Heat-bath dynamics of sequences of 4 letters with forbidden neighbours

Each site of an infinite chain holds one of a, b, c, d. There may be no string cc, cd or db. All allowed configurations have equal weight. At rate 1 each site is redrawn given all the others. Bound the generator's gap Δ in equilibrium.

All bounds are rounded outwards (lower ones down, upper ones up). The percentage width comes from the printed bounds, as does the percentage after “at least”, which is rounded down.

Minus the generator is H = Σhᵢ, with projectors hᵢ = 1 − (conditional average over site i). In each context, with a dot for that site, the odds of a:b:c:d are
1:1:1:1 in a·a b·a
1:1:1:0 in a·b b·b
1:1:0:1 in a·c a·d b·c b·d
1:1:0:0 in c·a c·b c·c c·d
1:0:1:1 in d·a
1:0:1:0 in d·b
1:0:0:1 in d·c d·d
The moves connect all fillings of 2 or more sites, so only constants are invariant.

Path coupling gives Δ ≥ κ if a one-site difference between two copies always heals faster, by κ, than it spreads. The same update rule extends to forbidden configurations, so the copies may pass through those. The difference heals at rate 1, and spreads at the total variation by which it shifts a neighbour's law. When the site beyond is a, b, c, d, that is:
difference | left | right | worst total
a/b | 1/4, 1/4, 0, 1/3 | 0, 0, 0, 0 | 1/3
a/c | 1/4, 1/4, 0, 1/3 | 1/2, 1/3, 1/3, 1/3 | 5/6
a/d | 1/4, 1/4, 0, 1/3 | 1/4, 1/3, 1/3, 1/3 | 2/3
b/c | 1/3, 1/3, 0, 1/2 | 1/2, 1/3, 1/3, 1/3 | 1
b/d | 1/3, 1/3, 0, 1/2 | 1/4, 1/3, 1/3, 1/3 | 5/6
c/d | 0, 0, 0, 0 | 2/3, 1/2, 1/2, 1/2 | 2/3
So κ = 1 − 1 = 0, which fails.

H² is H plus anticommutators, and only nearby ones can be negative. They obey {hᵢ,hⱼ} ≥ −c(hᵢ + hⱼ), with c the largest canonical correlation below 1 between the two sites, given the rest. The leading cases, one for each nonzero value:
context | joint weights | c²
a··a | [[1,1,1,1], [1,1,1,1], [1,1,0,0], [1,0,1,1]] | 216x² − 48x + 1 = 0, x = (4 + √10)/36
a··b | [[1,1,1,0], [1,1,1,0], [1,1,0,0], [1,0,1,0]] | (36x − 1)(6x − 1) = 0, x = 1/6
d··a | [[1,1,1,1], [0,0,0,0], [1,1,0,0], [1,0,1,1]] | 144x² − 46x + 1 = 0, x = (23 + √385)/144
d··b | [[1,1,1,0], [0,0,0,0], [1,1,0,0], [1,0,1,0]] | (36x − 1)(4x − 1) = 0, x = 1/4
So c ≤ 0.545: H² ≥ (1 − 2c)H has coefficient −0.09 and fails.

The transfer matrix on a, b, c, d is [[1,1,1,1], [1,1,1,1], [1,1,0,0], [1,0,1,1]]. From x²(x² − 3x − 1) = 0 its top eigenvalue is (3 + √13)/2, with left vector (1, 0.7676, 0.7676, 0.7676) and right (1, 1, 0.6056, 0.6972). Unrounded, these give P(aa) = 0.109, P(ab) = 0.109, P(ac) = 0.066, P(ad) = 0.076, P(ba) = 0.084, P(bb) = 0.084, P(bc) = 0.051, P(bd) = 0.059, P(ca) = 0.084, P(cb) = 0.084, P(da) = 0.084, P(dc) = 0.051, P(dd) = 0.059.

Upper bounds. A test function Σₓe^(ikx)uₓ gives Δ ≤ f/S, its Dirichlet form over its variance, per site. Below, [w] is 1 where the string w occurs and 0 elsewhere. For u = [c] at k = π, f sums probability × rate × |change|² over one direction of each move that contributes: a(c→a)a 0.03312 × 1/4 × 1; a(c→a)b 0.03312 × 1/3 × 1; a(c→b)a 0.03312 × 1/4 × 1; a(c→b)b 0.03312 × 1/3 × 1; a(d→c)a 0.03312 × 1/4 × 1; b(c→a)a 0.02543 × 1/4 × 1; b(c→a)b 0.02543 × 1/3 × 1; b(c→b)a 0.02543 × 1/4 × 1; b(c→b)b 0.02543 × 1/3 × 1; b(d→c)a 0.02543 × 1/4 × 1; d(c→a)a 0.02543 × 1/3 × 1; d(c→a)b 0.02543 × 1/2 × 1; d(d→c)a 0.02543 × 1/3 × 1. S is the Fourier sum of the covariances at all distances, and both come from unrounded values. The best few distinct bounds from each length of string, with k the best multiple of π/2 or π/3 for each u:
u | mean | covariance at distance 0, 1, … | k | S | f | Δ ≤
[c] | 0.168 | 0.140, −0.0282, 0.00259 | π | 0.2019 | 0.1126 | 0.558
[a] − [c] | 0.193 | 0.492, −0.0782, 0.0149 | π | 0.681 | 0.445 | 0.654
[b] − [c] | 0.109 | 0.433, −0.0628, −0.00194 | π | 0.555 | 0.357 | 0.644
[b] − [d] | 0.0840 | 0.464, 0.0769, 0.000646 | 0 | 0.619 | 0.384 | 0.621
[cb] | 0.0840 | 0.0769, −0.00705, 0.000646 | π | 0.0925 | 0.0937 | 1.02
[dd] | 0.0585 | 0.0551, 0.0143, 0.00194 | 0 | 0.08727 | 0.08732 | 1.01
Optimizing u on 2, 3, 4, 5 sites (9, 30, 99, 327 parameters, 0.5 s) gives Δ ≤ 0.541, 0.53034, 0.530160, 0.530156 at k = π.

Lower bounds. Let εₘ be the least nonzero level of m consecutive terms with the worst fixed boundary. Terms more than 1 apart commute, so their products are ≥ 0, and ‖h‖ ≤ 1. Squaring the block and adding its translates, as Knabe did, then gives Δ ≥ (mεₘ − 1)/(m − 1). Gosset and Mozgunov's weights j(m + 1 − j) on the terms give (25/21)(ε₄ − 1/5) at m = 4. A semidefinite program also finds a γ for which H² − γH splits into positive m-term pieces and positive distant products, so Δ ≥ γ.
m | largest matrix | εₘ ≥ | that boundary | Knabe | Gosset–Mozgunov | unknowns in the program | γ | seconds
2 | 13 | 0.4559 | d…a | none | none | 40 | 0.395 | 0.07
3 | 43 | 0.4686 | d…b | 0.2029 | 0.234 | 598 | 0.5245 | 0.3
4 | 142 | 0.4693 | d…a | 0.2924 | 0.320 | 7063 | 0.530141 | 65

So 0.530141 ≤ Δ ≤ 0.530156, a width of 0.0028% of the upper bound. The level ε₄ ≤ 0.4694, with 46, 50, 4, <1% of its energy on successive terms, lies at least 11% below Δ: the ends put it inside the bulk gap.